Rydberg blockade on a 13-site patch of the square lattice, at detuning Δ = 1

13 atoms sit on a square grid of spacing 1 (dots are empty):
  1  2  3  .
  4  5  6  7
  8  9 10 11
  . 12 13  .
A radius of 1.6 blockades 33 pairs. No such pair may be doubly excited. In units of half the Rabi frequency, H = −Σ σˣᵢ − Δk on the allowed configurations, where k counts excited atoms and Δ = 1. Bound the lowest energy E₀.

Bounds, including those on Hψ/ψ, ⟨k⟩ and the cliques' levels, are rounded outwards (lower ones down, upper ones up). Widths come from the printed bounds.

Keeping the blockade only inside the cliques {1,2,4,5}, {3,6,7}, {8,9,12}, {10,11,13} enlarges the space, which can only lower the energy. Each clique is then a superatom whose drive grows as √size, with lowest level −(1 + √(1 + 4×4))/2 > −2.562 and −(1 + √(1 + 4×3))/2 > −2.303, so E₀ ≥ −2.562 − 3×2.303 = −9.471.

Off-diagonal elements are ≤ 0, so E₀ ≥ min Hψ/ψ for any ψ > 0 (Barta). The N(k) configurations with k excitations leave at most F(k) atoms free to be excited. Take ψ = 0.73ᵏ. Then Hψ/ψ (last column) is lowest for an excited set that leaves the most free:
k | N | such a set | its free atoms | F | −k/0.73 − k − 0.73F ≥
0 | 1 | {} | {1…13} | 13 | −9.49
1 | 13 | {1} | {3,6…13} | 9 | −8.94
2 | 45 | {1,3} | {8…13} | 6 | −9.12
3 | 46 | {1,3,8} | {10,11,13} | 3 | −9.3
4 | 9 | {1,3,8,10} | {} | 0 | −9.48
So this ψ gives E₀ ≥ −9.49. From above, ψ = 0.75ᵏ weights the rows by N×0.5625ᵏ ≈ 1, 7.31, 14.2, 8.19, 0.901. The unrounded weights give ⟨k⟩ ≥ 2.021, so E₀ ≤ −(1 + 2/0.75)⟨k⟩ ≤ −7.41.

Now let ψ be any function of k. Barta gives E₀ ≥ −9.23 if every ratio r(k) = ψ(k+1)/ψ(k) has F(k)r(k) ≤ 9.23 − k − k/r(k−1). Rounding each down:
  r(0) = 9.23/13 → 0.71
  r(1) = (9.23 − 1 − 1/0.71)/9 → 0.757
  r(2) = (9.23 − 2 − 2/0.757)/6 → 0.764
  r(3) = (9.23 − 3 − 3/0.764)/3 → 0.767
and finally 9.23 − 4 − 4/0.767 ≈ 0.015 ≥ 0. This is a tridiagonal eigenproblem with squared off-diagonals (k+1)F(k) = 13, 18, 18, 12. Rayleigh's upper bound replaces F(k) by its mean (k+1)N(k+1)/N(k), giving 13, 2²×45/13 ≈ 13.8, 3²×46/45 ≈ 9.20, 4²×9/46 ≈ 3.13.

Or each excited atom brings its own factor:
atoms | neighbours | factor | true occupation ≈
1 | 1: {2,4,5} | 0.91 | 0.52
3, 8 | 3: {2,5,6,7} | 0.98 | 0.41
7, 12 | 7: {3,6,10,11} | 0.71 | 0.12
11, 13 | 11: {6,7,10,13} | 0.84 | 0.25
2, 4 | 2: {1,3,4,5,6} | 0.65 | 0.05
6, 9 | 6: {2,3,5,7,9,10,11} | 0.54 | 0.06
10 | 10: {5,6,7,9,11,12,13} | 0.5 | 0.07
5 | 5: {1,2,3,4,6,8,9,10} | 0.3 | 0.01
Of the 114 configurations, none is worse than the first of these three:
  {1,3,9,11} excited, none free: −4 − 1/0.91 − 1/0.98 − 1/0.54 − 1/0.84 ≥ −9.162
  {3,4,11,12} excited, none free: −4 − 1/0.98 − 1/0.65 − 1/0.84 − 1/0.71 ≥ −9.158
  {5,7,12} excited, none free: −3 − 1/0.3 − 2/0.71 ≥ −9.151
So E₀ ≥ −9.162, against −9.49 with one factor.

Barta's and Rayleigh's bounds, each optimized separately, with parameters counted after symmetry and widths relative to the 3.8527 that driving provably gains below −4:
  ψ(k), from the two tridiagonal eigenvalues (4 parameters): [−9.2244, −7.4835], 45%
  a factor per excited atom (8 parameters): [−9.1539, −7.7755], 36%
  × a function of k (11 parameters): [−8.4417, −7.7933], 17%
  × a factor per free atom (18 parameters): [−8.0179, −7.8466], 4.4%
  × pair factors at distance 2 in the blockade graph (32 parameters): [−7.9768, −7.8484], 3.3%
  eigenvector (all 114 configurations): [−7.8528, −7.8527]

Elsewhere ψ(k) gives [−2.71, −2.53] at Δ = −4, [−6.97, −5.74] at Δ = 0, [−12.01, −9.96] at Δ = 2 and [−80.60, −80.15] at Δ = 20. For large Δ the ends approach −4Δ − 12/Δ and −4Δ − 3.13/Δ.